A trion with unlike holes: a lower bound from the local energy, built term by term

Particles 1, 2 and 3 move with masses 10, 50 and 1 and charges 1, 1 and −1, and their centre of mass is at rest. The distances of 1 and 2 from 3 are a and b, and from each other u. Throughout, ∇² stands for Σ∇ᵢ²/mᵢ and ∇f·∇g for Σ∇ᵢf·∇ᵢg/mᵢ, summed over the moving particles. E is the ground-state energy. In units with ħ = 1, in which the Coulomb energy of unit charges at unit distance is 1,
  H = −∇²/2 + V, with V = −1/a − 1/b + 1/u.
A large variational calculation gives E ≈ −0.53093 (computed), and the continuum starts at −25/51. The task is to prove a lower bound without a basis set.

The configurations are |a − b| ≤ u ≤ a + b. The cosines of the triangle's angles at 1, 2 and 3 are c₁ = (a² + u² − b²)/(2au), c₂ = (b² + u² − a²)/(2bu) and c = (a² + b² − u²)/(2ab). The lowest state is unique and has no nodes, so it is a function of a, b and u. With Δ = ∇²,
  |∇a|² = 11/10, |∇b|² = 51/50, |∇u|² = 3/25, ∇a·∇b = c, ∇a·∇u = c₁/10, ∇b·∇u = c₂/50, Δa = 11/(5a), Δb = 51/(25b), Δu = 6/(25u).

The local energy of φ = exp(−S) is
  W = Hφ/φ = V + ΔS/2 − |∇S|²/2.
For any state ψ of this form, integration by parts gives ⟨ψ|H − W|ψ⟩ = ∫|∇ψ − ψ∇φ/φ|²/2 ≥ 0, so E ≥ inf W (Barta's inequality). Here S must be finite inside the region. It may have cusps, but no kink across a surface, which would add a delta function to W. W is concave in the coefficients of S, so optimizing them is a convex problem with one constraint for each configuration, and only a few constraints are active. Adding a multiple of f to S changes W at the rate Δf/2 − ∇S·∇f. It can raise the best bound by at most its coefficient times the sum of these rates, weighted by the active constraints' Lagrange multipliers. Limits are for ε → 0⁺. Where W diverges, the constraint is that its leading coefficient is not negative, and the rates are those of that coefficient. The rates use the printed coefficients. Multipliers and optimized values are only computed. The multipliers add up to 1, apart from those where W diverges, and negligible ones are left out. “Proved” means that W ≥ the bound, with its denominators cleared, was verified rigorously for all configurations by Bernstein subdivision. Proved bounds are rounded down, and the gaps and their percentages come from the bounds and E as printed.

Start with S = αa + βb + γu, for which
  W = (11α − 10)/(10a) + (51β − 50)/(50b) + (3γ + 25)/(25u) − 11α²/20 − 51β²/100 − 3γ²/50 − αβc − αγc₁/10 − βγc₂/50.
With γ = 0, β = 0.99 and α = 0.91, E ≥ −1.86 is proved, which leaves a gap of 1.3 to the computed E.
At the optimum, the active constraints are:
  (1) a = 1/ε + 2, b = 2, u = 1/ε (particle 1 far away, in line on the same side of 3): W → −0.55α² − αβ − 0.1αγ − 0.51β² + 0.02βγ − 0.06γ² + 0.51β − 0.5, multiplier 0.5
  (2) a = 2, b = 1/ε + 2, u = 1/ε (particle 2 far away, in line on the same side of 3): W → −0.55α² − αβ + 0.1αγ − 0.51β² − 0.02βγ − 0.06γ² + 0.55α − 0.5, multiplier 0.5
  (3) a = 2 + ε, b = ε, u = 2 (particle 2 at 3, in line on the same side of 3): εW → 1.02β − 1, multiplier 1.6
  (4) a = ε, b = 2 + ε, u = 2 (particle 1 at 3, in line on the same side of 3): εW → 1.1α − 1, multiplier 1.6
Constraint (1) lies on a = 1/ε + ℓ, b = ℓ, u = 1/ε for some ℓ, where
  W → (51β − 50)/(50ℓ) − 3(5α/6 − β/6 + γ)²/50 − 61(α + β)²/120.

Each new term comes from a scan of simple ones, with constants sized from the variational wave function. Every candidate in turn is added, with all the coefficients roughly optimized, and one is picked by how much of the gap it closes, with a penalty for a long Δf. The other candidates shown are sampled afterwards, favouring those that gain, but leaving out any that beat it or nearly tie. Pairs of the candidates shown are tried too, though some may be skipped. A pair is kept only if it looks clearly better than those tried that include the term picked and have no tiny coefficient. The search also tries dropping a term that it added earlier, or changing any constant in it. These tries are reported only when they are adopted.

Round 1. About 180 candidates are tried for a term δf, including these:
  f = b²/(a + u), Δf = 153/(25(a + u)) − 11b²/(5a(a + u)²) − 6b²/(25u(a + u)²) − 2b(50c + c₂)/(25(a + u)²) + b²(61 + 10c₁)/(25(a + u)³).
  f = au/(5 + a + u)², Δf = 6a/(25u(5 + a + u)²) + 11u/(5a(5 + a + u)²) + c₁/(5(5 + a + u)²) − 2a(12 + 5c₁)/(25(5 + a + u)³) − 2u(22 + c₁)/(5(5 + a + u)³) + 3au(61 + 10c₁)/(25(5 + a + u)⁴).
  f = au/(20 + a + u)², Δf = 6a/(25u(20 + a + u)²) + 11u/(5a(20 + a + u)²) + c₁/(5(20 + a + u)²) − 2a(12 + 5c₁)/(25(20 + a + u)³) − 2u(22 + c₁)/(5(20 + a + u)³) + 3au(61 + 10c₁)/(25(20 + a + u)⁴).
  f = (u − a)²/(5 + b)², Δf = −22(u − a)/(5a(5 + b)²) + 12(u − a)/(25u(5 + b)²) + (61 − 10c₁)/(25(5 + b)²) − 102(u − a)²/(25b(5 + b)³) + 4(50c − c₂)(u − a)/(25(5 + b)³) + 153(u − a)²/(25(5 + b)⁴).
Two more from the sample are left out, because their weighted sums of rates are unreliable.
With all the coefficients optimized again:
  f | rates at (1), (2), (3), (4) | weighted sum | best δ | bound
  b²/(a + u) | 0, −2.5, 0, −1.1 | −3.0 | −0.17 | −1.59
  au/(5 + a + u)² | 0, 0, 0, 0.045 | 0.072 | no gain (meaning under about 1% of what is left to gain)
  au/(20 + a + u)² | 0, 0, 0, 0.0045 | 0.0072 | no gain
  (u − a)²/(5 + b)² | −0.12, 0, 0, −0.090 | −0.20 | no gain
Keep b²/(a + u), so that S = αa + βb + γu + δb²/(a + u).
With δ = −0.2, γ = −0.2, β = 0.99 and α = 0.8, E ≥ −1.64 is proved, which leaves a gap of 1.1.
At the optimum, the active constraints are:
  (1) a = 1/ε² + 1/ε, b = 1/ε, u = 1/ε² (both far away, in line on the same side of 3): W → −0.55α² − αβ − 0.1αγ − 0.51β² + 0.02βγ − 0.06γ², multiplier 1
  (2) a = 2 + ε, b = ε, u = 2 (particle 2 at 3, in line on the same side of 3): εW → 1.02β − 1, multiplier 1.5
  (3) a = 0.158ε, b = ε, u = 1.158ε (both at 3, in line on opposite sides of 3): the coefficient of 1/ε in W, multiplier 0.26

Round 2. About 180 candidates are tried for a term ηf, including these:
  f = 1/(2 + a + b + u), Δf = −11/(5a(2 + a + b + u)²) − 51/(25b(2 + a + b + u)²) − 6/(25u(2 + a + b + u)²) + 2(56 + 50c + 5c₁ + c₂)/(25(2 + a + b + u)³).
  f = (u − a)²/(5 + b)².
  f = au/(20 + a + u), Δf = 6a/(25u(20 + a + u)) + 11u/(5a(20 + a + u)) + c₁/(5(20 + a + u)) − a(12 + 5c₁)/(25(20 + a + u)²) − u(22 + c₁)/(5(20 + a + u)²) + au(61 + 10c₁)/(25(20 + a + u)³).
  f = (a − b)²/(1 + u)², Δf = 22(a − b)/(5a(1 + u)²) − 102(a − b)/(25b(1 + u)²) + 2(53 − 50c)/(25(1 + u)²) − 12(a − b)²/(25u(1 + u)³) + 4(a − b)(c₂ − 5c₁)/(25(1 + u)³) + 18(a − b)²/(25(1 + u)⁴).
  f = a²/(2 + a), Δf = 33/(5(2 + a)) − 33a/(5(2 + a)²) + 11a²/(5(2 + a)³).
With all the coefficients optimized again:
  f | rates at (1), (2), (3) | weighted sum | best η | bound
  1/(2 + a + b + u) | 0, −0.028, −2.0 | −0.56 | −6.6 | −0.99
  (u − a)²/(5 + b)² | 0, 0, 0 | 0 | no gain
  au/(20 + a + u) | −0.47, 0, 0 | −0.47 | −0.10 | −1.56
  (a − b)²/(1 + u)² | 0, −0.45, 0 | −0.68 | no gain
  a²/(2 + a) | −1.9, 0, 0 | −1.9 | −0.84 | −0.81
Keep a²/(2 + a), so that S = αa + βb + γu + δb²/(a + u) + ηa²/(2 + a).
With η = −0.8, δ = −0.41, γ = 0.1, β = 1.05 and α = 1, E ≥ −0.83 is proved, which leaves a gap of 0.30.
At the optimum, the active constraints are:
  (1) a = 0.65, b = 1.81, u = 1.88 (86° apart as seen from 3): multiplier 0.54
  (2) a = 1.8, b = 0.32, u = 1.48 (in line on the same side of 3): multiplier 0.19
  (3) a = 1/ε² + 1/ε, b = 1/ε, u = 1/ε² (both far away, in line on the same side of 3): W → −0.55α² − αβ − 0.1αγ − 1.1αη − 0.51β² + 0.02βγ − βη − 0.06γ² − 0.1γη − 0.55η², multiplier 0.16
  (4) a = 0.9, b = 1/ε + 0.9, u = 1/ε (particle 2 far away, in line on the same side of 3): multiplier 0.11
Constraint (4) lies on a = ℓ, b = 1/ε + ℓ, u = 1/ε for some ℓ, where
  W → (11α − 11δ − 10)/(10ℓ) + 33η/(10(2 + ℓ)) − 33ηℓ/(10(2 + ℓ)²) + 11ηℓ²/(10(2 + ℓ)³) − 3(5α/6 − β/6 − γ − δ/6 + 5ηℓ/(3(2 + ℓ)) − 5ηℓ²/(6(2 + ℓ)²))²/50 − 61(α + β + δ + 2ηℓ/(2 + ℓ) − ηℓ²/(2 + ℓ)²)²/120.

Round 3. About 180 candidates are tried for a term ζf, including these:
  f = ln(3 − a + b + u), Δf = −11/(5a(3 − a + b + u)) + 51/(25b(3 − a + b + u)) + 6/(25u(3 − a + b + u)) − (56 − 50c − 5c₁ + c₂)/(25(3 − a + b + u)²).
  f = au/(a + b + u), Δf = 6a/(25u(a + b + u)) + 11u/(5a(a + b + u)) + c₁/(5(a + b + u)) − a(12 + 5c₁ + c₂)/(25(a + b + u)²) − 51au/(25b(a + b + u)²) − u(22 + 10c + c₁)/(5(a + b + u)²) + 2au(56 + 50c + 5c₁ + c₂)/(25(a + b + u)³).
  f = ln(5 + b), Δf = 51/(25b(5 + b)) − 51/(50(5 + b)²).
  f = u²/(a + b), Δf = 18/(25(a + b)) − 11u²/(5a(a + b)²) − 51u²/(25b(a + b)²) − 2u(5c₁ + c₂)/(25(a + b)²) + 2u²(53 + 50c)/(25(a + b)³).
  f = b(u − a)/(2 + a + u).
  f = (b − u)²/(2 + b + u).
One more from the sample is left out, because its weighted sum of rates is unreliable.
With all the coefficients optimized again:
  f | rates at (1), (2), (3), (4) | weighted sum | best ζ | bound
  ln(3 − a + b + u) | −0.14, 0.89, 0, 0 | 0.094 | 2.0 | −0.701
  au/(a + b + u) | 0.174, −0.524, −0.0055, −0.0232 | −0.0090 | no gain
  ln(5 + b) | −0.0074, 0.32, 0, 0 | 0.057 | 0.54 | −0.802
  u²/(a + b) | 0.12, 0.56, 2.5, 1.3 | 0.71 | 0.16 | −0.739
  b(u − a)/(2 + a + u) | −0.25, −0.23, 0, −1.1 | −0.30 | −0.26 | −0.754
  (b − u)²/(2 + b + u) | 0.20, −0.74, 3.8, 0 | 0.58 | 0.057 | −0.792
Keep ln(3 − a + b + u), so that S = αa + βb + γu + δb²/(a + u) + ηa²/(2 + a) + ζ ln(3 − a + b + u).
With ζ = 2, η = −0.7, δ = −0.2, γ = −0.2, β = 0.41 and α = 1.45, E ≥ −0.707 is proved, which leaves a gap of 0.18.

So far, S = 1.45a + 0.41b − 0.2u − 0.2b²/(a + u) − 0.7a²/(2 + a) + 2 ln(3 − a + b + u)
gives E ≥ −0.707. The gap is 13% of the first one, and 430% of the binding energy. Optimized, all the terms give −0.701, and leaving out one that was added earlier would give:
  without b²/(a + u): −0.95
  without a²/(2 + a): −1.59

The search went further. Those steps are left out, as each gained little or was not proved, but they did lead to a better bound. The best one proved is E ≥ −0.675, which leaves a gap of 0.14, and comes from
  S = 1.95a + 0.23b − 0.07u − 0.13b²/(a + u) − 1.03a²/(2 + a) + 2 ln(3 − a + b + u) − au/(a + b + u).